The saturation field of the spin-½ Heisenberg chain with pendant triangles

Each cell n ∈ ℤ has spins aₙ, bₙ and cₙ of length ½ (ħ = 1), and

H = H₀ − h Sᶻ_total, with H₀ = Σₙ [aₙ·aₙ₊₁ − aₙ·bₙ − aₙ·cₙ + 2 bₙ·cₙ].

Bracket h_sat, the least h at which the polarized state is a ground state.

Bounds and percentage ranges are rounded outwards (lower ends down, upper ends up). Excesses come from the printed numbers.

The polarized state has ⟨H₀⟩ = 1/4 − 2 × 1/4 + 2 × 1/4 = 0.25 per cell. A magnon (one spin lowered by a step) of momentum k costs an eigenvalue of h + T, where the Hermitian matrix T has

T_aa = cos k, T_bb = −0.5, T_cc = −0.5, T_ab = −0.5, T_ac = −0.5, T_bc = 1.

With u = cos k, det(h + T) = (h − 1.5)(h² + uh + 0.5h + 0.5u − 0.5). The largest root in h is the same at every k (a flat band). Below it a magnon lowers the energy, so h_sat ≥ h₁ = 1.5.

For each spin let ν = ½ − Sᶻ and β = S⁺. Then, summing the quadratic form over sites, H = const + β†(h + T)β + V, with

V = Σₙ [ν(aₙ)ν(aₙ₊₁) − ν(aₙ)ν(bₙ) − ν(aₙ)ν(cₙ) + 2 ν(bₙ)ν(cₙ)].

Magnons attract through ν(aₙ)ν(bₙ) and ν(aₙ)ν(cₙ), so h₁ might not suffice.

N magnons that change H₀ by E prove h_sat ≥ −E/N. On Bloch sums of the magnon pairs b₁b₄, b₁c₄, c₁b₄ and c₁c₄ with momentum 0, H₀ changes by [[−1, 1, 1, 0], [1, −1, 0, 1], [1, 0, −1, 1], [0, 1, 1, −1]], with lowest level at most −2.9999, so h_sat ≥ 1.4999, not yet above h₁. Each row below limits the span from the first magnon to the last, in sites ordered a₁, b₁, c₁, a₂, …, which cramps the larger N.

N | greatest span | states | momentum | mean span | h_sat ≥ | above h₁?
2 | 48 | 144 | 0 | 20.1 | 1.4999 | no
3 | 24 | 828 | 0 | 4.2 | 1.5654 | yes
4 | 16 | 1680 | 0.8π | 6.7 | 1.5752 | yes
5 | 12 | 1485 | 0 | 9.2 | 1.5668 | yes
6 | 12 | 2376 | 0 | 10.0 | 1.5105 | yes

The four magnons favour c₁a₂b₂b₃ (5.0%), c₁a₂c₂b₃ (5.0%) and c₁a₂b₂c₃ (5.0%), with the rest spread over other configurations.

From above, H is the sum of the translates of

K = a₁·a₂ − a₁·b₁ − a₁·c₁ + 2 b₁·c₁ − h[(1/2) (aᶻ₁ + aᶻ₂) + bᶻ₁ + cᶻ₁],

whose polarized state lies below all its states with 1, 2, 3 and 4 magnons beyond h ≈ 1.500, 1.667, 0.750 and 0.000, so h_sat ≤ 1.667. Longer runs of sites, and added terms that cancel between translates, give these upper bounds:

best cluster tried of each length | equal shares | best terms added | excess over 1.5752 | time
a₁…a₂ | 1.667 | 1.667 | 5.8% | 0.06 s
c₁…a₃ | 2.237 | 1.667 | 5.8% | 0.07 s
a₁…c₂ | 1.667 | 1.667 | 5.8% | 0.09 s
a₁…a₃ | 1.751 | 1.62501 | 3.2% | 0.1 s
c₁…a₄ | 1.987 | 1.62501 | 3.2% | 0.3 s
a₁…c₃ | 1.770 | 1.62501 | 3.2% | 0.6 s
a₁…a₄ | 1.702 | 1.60001 | 1.6% | 4 s

So 1.5752 ≤ h_sat ≤ 1.60001, which exceeds h₁ by 5.0 to 6.7%. The lower bound comes from the row with N = 4 and greatest span 16, and the upper from the row a₁…a₄, by separate certificates that are not printed.

With coupling g on bₙ·cₙ, the cluster a₁…c₃ confirms each h₁ as h_sat to 0.00001:

g | h₁ | reached at
0.5 | (1 + √17)/4 ≈ 1.2808 | k = π
1 | (1 + √17)/4 ≈ 1.2808 | k = π
3 | 2.5 | every k
4 | 3.5 | every k
6 | 5.5 | every k